Bottom of the lowest band, from local energies, in a face-centred cubic lattice with space group F4₁32

A particle in the infinite continuum has H = −∇² + V, where

V = −1.5 C₁ + 0.3 C₂ + 0.3 C₃
C₁ = cos x cos y cos z + sin x sin y sin z
C₂ = cos 3x cos y cos z − sin 3x sin y sin z + cyclic
C₃ = cos 4x cos 2y − cos 4x cos 2z + cyclic

Lengths are in units of a/2π and energies of (2πħ/a)²/2m, for a cube of side a. Reciprocal vectors G = (h, j, l) have integer entries that are all even or all odd, and |G|² = h² + j² + l². Bound the least energy E₀, which is measured from V's mean. “+ cyclic” adds the two images, under x → y → z → x, of all the terms before it in its sum.

Bounds are rounded outwards (lower ones down, upper ones up). Percentages come from the printed numbers.

Term by term V ≥ −(1.5×2 + 0.3×6 + 0.3×6) = −6.6, and subdividing the cell proves V ≥ v = −1.7. To improve on E₀ ≥ −1.7, write H = (∇ + ∇S)†·(∇ + ∇S) + ε, with S real and periodic. Here ε = V + ∇²S − |∇S|² is the local energy of exp(−S). The first term is nonnegative and annihilates exp(−S), so min ε ≤ E₀ ≤ max ε (Barta).

Build S from C₁, C₂ and C₃. Each symmetrized wave C below has −∇²C = tC, so its coefficient in ∇Cᵢ·∇Cⱼ is that in CᵢCⱼ times (tᵢ + tⱼ − t)/2.

wave | t | size at most
C₁ | 3 | 2
C₂ | 11 | 6
C₃ | 20 | 6
C₄ = cos(2x + 2y) + cos(2x − 2y) + cyclic | 8 | 6
C₅ = sin 2x sin 2y sin 2z | 12 | 1
C₆ = cos 4x + cos 4y + cos 4z | 16 | 3
C₇ = cos 4x cos 2y cos 2z + cyclic | 24 | 3
C₈ = cos(4x + 4y) + cos(4x − 4y) + cyclic | 32 | 6
C₉ = cos 5x cos 3y cos z − sin 5x sin y sin 3z + cyclic | 35 | 6
C₁₀ = sin 5x sin 3y sin z − cos 5x cos y cos 3z + cyclic | 35 | 6
C₁₁ = sin 4x sin 4y sin 2z + cyclic | 36 | 3
C₁₂ = cos 6x cos 2y + cos 6x cos 2z + cyclic | 40 | 6
C₁₃ = sin 6x sin 2y sin 2z + cyclic | 44 | 3
C₁₄ = cos 4x cos 4y cos 4z | 48 | 1
C₁₅ = cos 6x cos 4y cos 2z + cos 6x cos 2y cos 4z + cyclic | 56 | 6
C₁₆ = cos 7x cos 3y cos z + sin 7x sin y sin 3z + cyclic | 59 | 6
C₁₇ = sin 7x sin 3y sin z + cos 7x cos y cos 3z + cyclic | 59 | 6
C₁₈ = cos 8x + cos 8y + cos 8z | 64 | 3
C₁₉ = cos 8x cos 2y cos 2z + cyclic | 72 | 3
C₂₀ = cos(6x + 6y) + cos(6x − 6y) + cyclic | 72 | 6
C₂₁ = cos 8x cos 4y + cos 8x cos 4z + cyclic | 80 | 6

C₁² = 1/4 + (1/8) C₄ + (1/4) C₅, so |∇C₁|² = 3/4 − (1/8) C₄ − (3/4) C₅
C₁C₂ = (1/4) C₄ − (3/4) C₅ + (1/4) C₆ + (1/4) C₇, so ∇C₁·∇C₂ = (3/4) C₄ − (3/4) C₅ − (1/4) C₆ − (5/4) C₇
C₁C₃ = (1/4) C₉ + (1/4) C₁₀, so ∇C₁·∇C₃ = −(3/2) C₉ − (3/2) C₁₀
C₂² = 3/4 + (3/8) C₄ + (3/2) C₅ + C₇ + (1/4) C₈ − (1/2) C₁₁ + (1/4) C₁₂ − (1/4) C₁₃, so |∇C₂|² = 33/4 + (21/8) C₄ + (15/2) C₅ − C₇ − (5/4) C₈ + (7/2) C₁₁ − (9/4) C₁₂ + (11/4) C₁₃
C₂C₃ = −(1/2) C₉ − (1/2) C₁₀ + (1/4) C₁₆ − (1/4) C₁₇, so ∇C₂·∇C₃ = C₉ + C₁₀ − (7/2) C₁₆ + (7/2) C₁₇
C₃² = 3/2 − (3/4) C₄ + (1/2) C₆ + 2 C₇ − (1/2) C₈ − (1/2) C₁₂ − 3 C₁₄ + C₁₅ + (1/2) C₁₈ − C₁₉ − (1/4) C₂₀ + (1/4) C₂₁, so |∇C₃|² = 30 − 12 C₄ + 6 C₆ + 16 C₇ − 2 C₈ + 12 C₁₄ − 8 C₁₅ − 6 C₁₈ + 16 C₁₉ + 4 C₂₀ − 5 C₂₁

For S = s₁C₁ + s₂C₂ + s₃C₃, ε has mean −0.75 s₁² − 8.25 s₂² − 30 s₃², and its terms include C₁ times −1.5 − 3 s₁, C₂ times 0.3 − 11 s₂ and C₃ times 0.3 − 20 s₃.

The coefficients −0.5, 3/110 and 0.015 would make ∇²S cancel V. Tuned for a term-by-term estimate, S = −0.5 C₁ + 0.027 C₂ + 0.015 C₃ gives
ε = −0.20026425 + 0.003 C₂ + 0.052286375 C₄ + 0.1617825 C₅ − 0.0081 C₆ − 0.036621 C₇ + 0.00136125 C₈ − 0.02331 C₉ − 0.02331 C₁₀ − 0.0025515 C₁₁ + 0.00164025 C₁₂ − 0.00200475 C₁₃ − 0.0027 C₁₄ + 0.0018 C₁₅ + 0.002835 C₁₆ − 0.002835 C₁₇ + 0.00135 C₁₈ − 0.0036 C₁₉ − 0.0009 C₂₀ + 0.001125 C₂₁.
The waves add up to at most 1.0136 in size, so E₀ ≥ −1.214.

Tuned for the true minimum, S = −0.4 C₁ + 0.028 C₂ + 0.014 C₃ gives
ε = −0.132348 − 0.3 C₁ − 0.008 C₂ + 0.02 C₃ + 0.037094 C₄ + 0.09732 C₅ − 0.006776 C₆ − 0.030352 C₇ + 0.001372 C₈ − 0.017584 C₉ − 0.017584 C₁₀ − 0.002744 C₁₁ + 0.001764 C₁₂ − 0.002156 C₁₃ − 0.002352 C₁₄ + 0.001568 C₁₅ + 0.002744 C₁₆ − 0.002744 C₁₇ + 0.001176 C₁₈ − 0.003136 C₁₉ − 0.000784 C₂₀ + 0.00098 C₂₁.
At (0, 0, 0), ε ≈ −0.324, and subdivision proves −0.325 ≤ ε ≤ 0.33 everywhere.

Since min ε is concave in S, it can be maximized numerically, and then proved by subdivision. The listed waves join S in order of their terms' sizes in the last ε above. The shortfall is measured from the upper end of −0.1911 ≤ E₀ ≤ −0.1910, which Ritz's method and a Schur complement give in 542 fully symmetric functions (the ground state is positive, so it has that symmetry).

waves in S | rounded coefficients of C₁, C₂, C₃ | E₀ ≥ | relative shortfall | time
C₁, C₂ and C₃ | −0.41, 0.028, 0.014 | −0.312 | 63% | 4.3 s
+ C₄, C₉ | −0.44, 0.023, 0.014 | −0.267 | 40% | 0.7 s
+ C₅, C₇, C₁₀ | −0.47, 0.026, 0.015 | −0.212 | 11% | 1.2 s
+ C₆, C₁₂, C₁₅, C₁₆, C₁₇ | −0.48, 0.026, 0.015 | −0.210 | 9.9% | 1.3 s
+ C₈, C₁₁, C₁₃, C₁₄, C₁₈, C₁₉, C₂₀, C₂₁ | −0.48, 0.026, 0.015 | −0.204 | 6.8% | 1.6 s

Add one wave to C₁, C₂ and C₃ and optimize again, for six of the 18 others. C₄ with a rounded coefficient of 0.0056 gives E₀ ≥ −0.271 (removing 34% of the shortfall), C₅ with −0.0032 gives −0.308 (3.3%), C₆ with −0.00067 gives −0.305 (5.8%), C₇ with −0.0016 gives −0.284 (23%), C₉ with −0.00035 gives −0.299 (11%) and C₁₀ with −0.00042 gives −0.301 (9.1%).

Second-order perturbation theory gives −1.5²×(1/4)/3 − 0.3²×(3/4)/11 − 0.3²×(3/2)/20 ≈ −0.2004, which is provably too low, by about 4.9% of |E₀|.